A particle in a convex octagon

The vertices are A(4, 0), B(8, 1), C(9, 6), D(6, 9), E(3, 7), F(1, 4), G(0, 2) and H(0, 1). Bound the lowest eigenvalue λ of the continuum −∇² with hard walls.

Bounds are rounded outwards (lower ones down, upper ones up), and mean energies are rounded up. Gaps and errors come from the printed bounds.

Each side has a linear function d that vanishes on it, and a point's distance from it is d/|∇d|.

side | function | length | value at (5, 4) | length/distance
AB | d₁ = 4y + 4 − x | √17 | 15 | 17/15
BC | d₂ = y + 39 − 5x | √26 | 18 | 13/9
CD | d₃ = 15 − x − y | 3√2 | 6 | 1
DE | d₄ = 2x + 15 − 3y | √13 | 13 | 1
EF | d₅ = 3x + 5 − 2y | √13 | 12 | 13/12
FG | d₆ = 2x + 2 − y | √5 | 8 | 5/8
GH | d₇ = x | 1 | 5 | 1/5
HA | d₈ = x + 4y − 4 | √17 | 17 | 1

The area is S = 53, the perimeter P = 28.035, and the last column adds up to Q = 7.4861. As 7d₁ + 10d₂ + 19d₅ = 513, the inradius is R ≤ 513/(7√17 + 10√26 + 19√13) ≤ 3.458. With j = 2.4048255… the first zero of J₀, the classical inequalities for convex regions give:

name | inequality | bound
Hersch | λ ≥ (π/2R)² | 0.2063
Makai | λ ≥ (πP/4S)² | 0.1725
Faber–Krahn | λ ≥ πj²/S | 0.3428
Pólya–Szegő | λ ≤ j²Q/2S | 0.4085
Pólya | λ ≤ (πP/2S)² | 0.6904

Next, |∇ψ|² = (1/5)(∂xψ + 2∂yψ)² + (1/5)(2∂xψ − ∂yψ)². The longest chords in these directions are (38/9)×(1, 2) (between D and (16/9, 5/9)) and (27/8)×(2, −1) (between B and (5/4, 35/8)). On a chord t×v, the squared derivative along v costs at least π²/t², so λ ≥ π²(81/7220 + 64/3645) ≥ 0.2840.

Barta's bound is the infimum of −∇²φ/φ for a positive φ. With φ = d₁^0.6 d₂^0.6 d₃^0.55 d₄^0.3 d₅^0.5 d₆^0.2 d₇^0.4 d₈^0.3 that ratio is

4.08/d₁² + 6.24/d₂² + 0.495/d₃² + 2.73/d₄² + 3.25/d₅² + 0.8/d₆² + 0.24/d₇² + 3.57/d₈² − 6.48/(d₁d₂) + 1.98/(d₁d₃) + 5.04/(d₁d₄) + 6.6/(d₁d₅) + 1.44/(d₁d₆) + 0.48/(d₁d₇) − 5.4/(d₁d₈) − 2.64/(d₂d₃) + 4.68/(d₂d₄) + 10.2/(d₂d₅) + 2.64/(d₂d₆) + 2.4/(d₂d₇) + 0.36/(d₂d₈) − 0.33/(d₃d₄) + 0.55/(d₃d₅) + 0.22/(d₃d₆) + 0.44/(d₃d₇) + 1.65/(d₃d₈) − 3.6/(d₄d₅) − 0.84/(d₄d₆) − 0.48/(d₄d₇) + 1.8/(d₄d₈) − 1.6/(d₅d₆) − 1.2/(d₅d₇) + 1.5/(d₅d₈) − 0.32/(d₆d₇) + 0.24/(d₆d₈) − 0.24/(d₇d₈).

Exact Bernstein coefficients on 13 triangles show it to be at least 0.24. At (4.9, 4), where d = (15.1, 18.5, 6.1, 12.8, 11.7, 7.8, 4.9, 16.9), it is 0.2409. This bound is below Faber–Krahn's.

Crouzeix–Raviart elements prove λ₂ ≥ 0.805, so Temple's bound is mean − variance/(0.805 − mean). The trial states are d₁d₂d₃d₄d₅d₆d₇d₈ times a polynomial. The mean energy and variance below belong to the polynomial that is best for Temple, and Rayleigh's upper bound has its own.

degree | terms | mean | variance | Temple | Rayleigh | gap/Rayleigh | time
0 | 1 | 0.5063 | 0.11605 | 0.1177 | 0.5063 | 77% | 7 ms
1 | 3 | 0.4722 | 0.1047 | 0.1575 | 0.4499 | 65% | 8 ms
2 | 6 | 0.4510 | 0.0922 | 0.1905 | 0.4155 | 54% | 10 ms
4 | 15 | 0.4562 | 0.07503 | 0.2410 | 0.3907 | 38% | 20 ms
6 | 28 | 0.45461 | 0.0676 | 0.2616 | 0.3812 | 31% | 40 ms
8 | 45 | 0.4538 | 0.0623 | 0.2764 | 0.3772 | 27% | 70 ms

Lehmann–Goerisch with 1161 quintic finite-element functions gives 0.3734791 ≤ λ ≤ 0.3734793. Measured from the latter, Temple's error at degree 8 is about 26 times Rayleigh's. At F, with 172.9°, ψ grows as r^1.04, but these polynomials as r².